Free energy of the three-state Potts antiferromagnet on the ruby lattice

The infinite ruby lattice has sites A to F in each cell (x,y). The bonds are A–B, A–C, A–D(−1,0), A–E(0,−1), B–C, B–D, B–F(0,−1), C–E, C–F(−1,0), D–E, D–F, E–F and their translates, where a bare letter means cell 0. Each site has one of the colours a, b, c, and δᵢⱼ is 1 for equal colours and 0 otherwise. The Boltzmann weight has a factor (3/5)^δᵢⱼ for each bond. Z sums these weights on a box of N sites with free boundaries. Bound p = lim (ln Z)/N, which is −βf per site.

Bounds are rounded outwards (lower ones down, upper ones up). Gaps and percentages come from the printed numbers.

The best product state found is uniform. By Gibbs–Bogoliubov, p is at least any state's entropy plus its mean log weight, here ln 3 + (2/3) ln(3/5), so p ≥ 0.7580.

Order the sites by y, then x, then letter, and write the weight as a product of one factor W per site, which depends on that site and on a few earlier ones, its shield. Summing over the last site turns its W into a number R(shield), and so on backwards, so each site multiplies Z by between min R and max R. Moving a positive factor from some sites in one W to their translates in another leaves p unchanged, and can make R more even. Each site is numbered 0, and its shield 1, 2, … is the first k of its list, but always includes those before the semicolon, with which it interacts.
A: D(−1,0), E(0,−1); F(−1,0), F(0,−1), E(1,−1), F(1,−1), E(2,−1)
B: A, F(0,−1); F(−1,0), E(1,−1), F(1,−1), E(2,−1), E(−1,0)
C: B, A, F(−1,0); E(1,−1), F(1,−1), E(−1,0), E(2,−1)
D: B; C, E(1,−1), F(1,−1), E(2,−1), F(−1,0), F(2,−1)
E: D, C; F(1,−1), E(1,−1), F(−1,0), E(−1,0), E(2,−1)
F: E, D; F(1,−1), E(1,−1), E(2,−1), F(−1,0), F(2,−1)
Shield states are listed up to permuting the colours.

With nothing moved, only the sites that interact with site 0 matter.
A: W = (3/5)^(δ₀₁ + δ₀₂), so R(aa) = 9/25 + 2 = 59/25, R(ab) = 2×3/5 + 1 = 11/5.
B: W = (3/5)^(δ₀₁ + δ₀₂), so R(aa) = 9/25 + 2 = 59/25, R(ab) = 2×3/5 + 1 = 11/5.
C: W = (3/5)^(δ₀₁ + δ₀₂ + δ₀₃), so R(aaa) = 27/125 + 2 = 277/125, R(aab) = R(aba) = R(abb) = 9/25 + 3/5 + 1 = 49/25, R(abc) = 3×3/5 = 9/5.
D: W = (3/5)^δ₀₁, and R = 3/5 + 2 = 13/5 always.
E: W = (3/5)^(δ₀₁ + δ₀₂), so R(aa) = 9/25 + 2 = 59/25, R(ab) = 2×3/5 + 1 = 11/5.
F: W = (3/5)^(δ₀₁ + δ₀₂), so R(aa) = 9/25 + 2 = 59/25, R(ab) = 2×3/5 + 1 = 11/5.
Hence 11/5 × 11/5 × 9/5 × 13/5 × 11/5 × 11/5 ≤ e^(6p) ≤ 59/25 × 59/25 × 277/125 × 13/5 × 59/25 × 59/25, and 0.782 ≤ p ≤ 0.865.

At k = 1, move factors from 1,2 of C to 0,1 of B and 1,2 of F to 0,1 of E.
A: W = (3/5)^(δ₀₁ + δ₀₂), so R(aa) = 9/25 + 2 = 59/25, R(ab) = 2×3/5 + 1 = 11/5.
B: W = (3/5)^(δ₀₁ + δ₀₂) · (8/7)^δ₀₁, so R(aa) = 72/175 + 2 = 422/175, R(ab) = 24/35 + 3/5 + 1 = 16/7.
C: W = (3/5)^(δ₀₁ + δ₀₂ + δ₀₃) · (7/8)^δ₁₂, so R(aaa) = 0.189 + 2×0.875 = 1.939, R(aab) = 0.315 + 0.525 + 0.875 = 1.715, R(aba) = R(abb) = 0.360 + 0.600 + 1 = 1.960, R(abc) = 3×0.600 = 1.800.
D: W = (3/5)^δ₀₁, and R = 3/5 + 2 = 13/5 always.
E: W = (3/5)^(δ₀₁ + δ₀₂) · (12/11)^δ₀₁, so R(aa) = 108/275 + 2 = 658/275, R(ab) = 36/55 + 3/5 + 1 = 124/55.
F: W = (3/5)^(δ₀₁ + δ₀₂) · (11/12)^δ₁₂, so R(aa) = 33/100 + 2×11/12 = 649/300, R(ab) = 2×3/5 + 1 = 11/5.
Hence, rounding outwards, 11/5 × 16/7 × 1.715 × 13/5 × 124/55 × 649/300 ≤ e^(6p) ≤ 59/25 × 422/175 × 1.960 × 13/5 × 658/275 × 11/5, and 0.782 ≤ p ≤ 0.839.

At k = 3, move factors from 1,2 of A to 0,3 of D; 1,3 of B to 0,3 of A; 2,3 of C to 0,3 of A; 1,2 of C to 0,1 of B; 1,3 of C to 0,3 of B; 1,2 of D to 1,0 of C; 1,2 of E to 0,2 of D and 1,2 of F to 0,1 of E.
A: W = (3/5)^(δ₀₁ + δ₀₂) · (15/16)^δ₁₂ · (49/50)^δ₀₃ · (15/14)^δ₀₃, so R(aaa) = 0.3544 + 2×0.9375 ≈ 2.229, R(aab) = 0.3375 + 0.9844 + 0.9375 ≈ 2.259, R(aba) = R(abb) = 0.630 + 0.600 + 1 = 2.230, R(abc) = 2×0.600 + 1.050 = 2.250.
B: W = (3/5)^(δ₀₁ + δ₀₂) · (50/49)^δ₁₃ · (15/14)^(δ₀₁ + δ₀₃), so R(aaa) = 0.4217 + 2×1.0204 ≈ 2.463, R(aab) = 0.386 + 1.071 + 1 = 2.457, R(aba) = 0.703 + 0.612 + 1.020 = 2.335, R(abb) = 2×0.643 + 1 = 2.286, R(abc) = 0.643 + 0.600 + 1.071 = 2.314.
C: W = (3/5)^(δ₀₁ + δ₀₂ + δ₀₃) · (14/15)^(δ₁₂ + δ₁₃ + δ₂₃) · (101/102)^δ₀₁, so R(aaa) = 0.174 + 2×0.813 = 1.800, R(aab) = R(aba) = 0.333 + 0.560 + 0.933 = 1.826, R(abb) = 0.555 + 0.336 + 0.933 = 1.824, R(abc) = 0.594 + 2×0.600 = 1.794.
D: W = (3/5)^δ₀₁ · (16/15)^(δ₀₂ + δ₀₃) · (102/101)^δ₁₂, so R(aaa) = 0.689 + 2×1.010 = 2.709, R(aab) = 0.646 + 1.077 + 1.010 = 2.733, R(aba) = 0.640 + 1.067 + 1 = 2.707, R(abb) = 0.600 + 1.138 + 1 = 2.738, R(abc) = 0.6000 + 2×1.0667 ≈ 2.733.
E: W = (3/5)^(δ₀₁ + δ₀₂) · (15/16)^δ₁₂ · (15/14)^δ₀₁, so R(aaa) = R(aab) = 81/224 + 2×15/16 = 501/224, R(aba) = R(abb) = R(abc) = 9/14 + 3/5 + 1 = 157/70.
F: W = (3/5)^(δ₀₁ + δ₀₂) · (14/15)^δ₁₂, so R(aaa) = R(aab) = 42/125 + 2×14/15 = 826/375, R(aba) = R(abb) = R(abc) = 2×3/5 + 1 = 11/5.
Hence, rounding outwards, 2.229 × 2.285 × 1.794 × 2.706 × 501/224 × 11/5 ≤ e^(6p) ≤ 2.260 × 2.463 × 1.827 × 2.738 × 157/70 × 826/375, and 0.800 ≤ p ≤ 0.821.

Next, arbitrary moved factors are optimized for each side separately, the lower one by a local search. The upper bound is then the Markov entropy decomposition, which replaces the entropy per site by that of a site given its shield. Gaps are relative to Δ = p − 0.7581, the gain over uniformly random states, which is 0.0523 at the midpoint of the best bounds.
k | shield states | p ≥ | p ≤ | gap/Δ | time
1 | 14 | 0.790 | 0.838 | 92% | 0.1 s
2 | 15 | 0.793 | 0.831 | 73% | 0.09 s
3 | 30 | 0.804 | 0.819 | 29% | 0.1 s
4 | 84 | 0.81011 | 0.81075 | 1.2% | 0.1 s
5 | 246 | 0.81034 | 0.81046 | 0.23% | 0.2 s
6 | 732 | 0.810394 | 0.810424 | 0.057% | 0.5 s
7 | 2,190 | 0.8104028 | 0.8104118 | 0.017% | 4 s

The Bethe approximation, 0.8124, lies 3.8% of Δ above the best upper bound. At k = 5, the upper bound is 0.865 with nothing moved, no better with one-site factors, 0.81173 with pairs, 0.81048 with triples and 0.81046 with four-site factors, as with all factors.

The local distribution that attains the k = 7 upper bound has, uncertified, ⟨δᵢⱼ⟩ = 0.236, against 0.333 in the product state. With the weight (3/5)^(δᵢⱼ) changed to w^(δᵢⱼ), w = 40/67 gives p ≤ 0.8080651 and w = 603/1000 gives p ≤ 0.8127667. As p is convex in ln w, with slope 2⟨δᵢⱼ⟩, chords to p ≥ 0.8104028 prove 0.2343 ≤ ⟨δᵢⱼ⟩ ≤ 0.2370, averaged over bonds. For the entropy s = p − 2⟨δᵢⱼ⟩ ln(3/5) that means 1.0497 ≤ s ≤ 1.0526, out of ln 3 = 1.099.